Random isotopes in a harmonic rectangular lattice: the zero-point energy

Atoms of mass 1 on the infinite rectangular lattice have one displacement x each. A site has 2 horizontal bonds and 2 vertical bonds. A bond costs ½K(x_i − x_j)², with K = 1 (horizontal) and 3 (vertical). Independently, with probability 1/2, each atom has its mass multiplied by 1/2.
Bound the quantum ground-state energy per atom, e, with ħ = 1.

Bounds and ranges, including those in percent, are rounded outwards (lower ends down, upper ends up). Gaps and other percentages come from the printed bounds.

Let ξ = 1 or 2 be the factor on an atom's inverse mass, so that ξ_k = ⟨ξᵏ⟩ = 3/2, 5/2, 9/2, 17/2, 33/2. With D the force-constant matrix in mass-weighted coordinates, e = ½ tr √D per atom. This is 1.34071 to 1.34077 if every ξ = 1, and 1.89606 to 1.89614 if every ξ = 2. It is jointly concave in the ξ's and, as a trace norm, jointly convex in their square roots. By Jensen's inequality, the uniform crystal with ξ = 3/2 gives e ≤ 1.6421, and that with ξ = 1.457 ≤ ⟨√ξ⟩² gives e ≥ 1.6183. The latter is also the energy of two pure domains, up to rounding.

At most μ₀ = 1 mode per atom can have ω > 0. The moments μ_k = tr Dᵏ per atom are sums over closed walks on the atoms. Staying has the weight 8/m, and stepping along a bond −K/m. Using one atom j times brings a factor ξ_j:
μ₁ = 8ξ₁ = 12
μ₂ = 64ξ₂ + 20ξ₁² = 205
μ₃ = 512ξ₃ + 480ξ₁ξ₂ = 4104
μ₄ = 4096ξ₄ + 5120ξ₁ξ₃ + 2724ξ₂² + 472ξ₁²ξ₂ + 72ξ₁⁴ = 178841/2
μ₅ = 32768ξ₅ + 51200ξ₁ξ₄ + 57760ξ₂ξ₃ + 9440ξ₁²ξ₃ + 9440ξ₁ξ₂² + 2880ξ₁³ξ₂ = 2051652

Now 2e sums ω over the modes, and μ_k sums ω²ᵏ. By Hölder's inequality, e ≤ ½√(μ₀μ₁) ≤ 1.7321 and e ≥ ½√(μ₁³/μ₂) ≥ 1.4516. Polynomials that are nonnegative for ω ≥ 0 and have no odd power beyond ω, summed over the modes, do better:
(ω − 2)²(ω − 5)²(ω² + 14ω + 59) = ω⁶ − 68ω⁴ + 2211ω² − 6860ω + 5900 ≥ 0, so 13720e ≤ 5900μ₀ + 2211μ₁ − 68μ₂ + μ₃, or e ≤ 1.6470.
ω(ω − 3)²(ω − 5)²(79ω³ + 1264ω² + 7201ω + 15360) = 79ω⁸ − 5597ω⁶ + 145549ω⁴ − 2066175ω² + 3456000ω ≥ 0, so 6912000e ≥ 2066175μ₁ − 145549μ₂ + 5597μ₃ − 79μ₄, or e ≥ 1.5715.

Such polynomials with n double roots need the moments up to μ_2n, and the best roots are Gauss nodes. The moments are exact, from an expansion in the fluctuations of ξ with the listed number of terms.
n | μ_2n/μ_(2n−1) | terms | e ≥ | e ≤ | gap/upper bound | seconds from n − 1 to n
2 | 21.8 | 220 | 1.573 | 1.640 | 4.1% | 0.003
3 | 23.8 | 1208 | 1.6012 | 1.6270 | 1.6% | 0.005
4 | 24.9 | 6124 | 1.6107 | 1.6233 | 0.78% | 0.01
5 | 25.6 | 29620 | 1.6145 | 1.6218 | 0.45% | 0.06
6 | 26.2 | 140232 | 1.6166 | 1.6211 | 0.28% | 0.4
8 | 26.9 | 3007764 | 1.61840 | 1.62047 | 0.13% | 9
In all, 1.61840 ≤ e ≤ 1.62047.

The random mixture lies at most 0.13% above two pure domains. At other probabilities, with n = 7 or the domains for the lower bound:
probability | μ₁ | μ₂ | e ≥ | e ≤ | excess over domains
0.1 | 8.8 | 107.4 | 1.39624 (domains) | 1.39754 | at most 0.093%
0.25 | 10 | 143.25 | 1.47954 (domains) | 1.48145 | at most 0.13%
0.75 | 14 | 269.25 | 1.75722 (domains) | 1.75910 | at most 0.11%
0.9 | 15.2 | 309 | 1.84052 (domains) | 1.84175 | at most 0.067%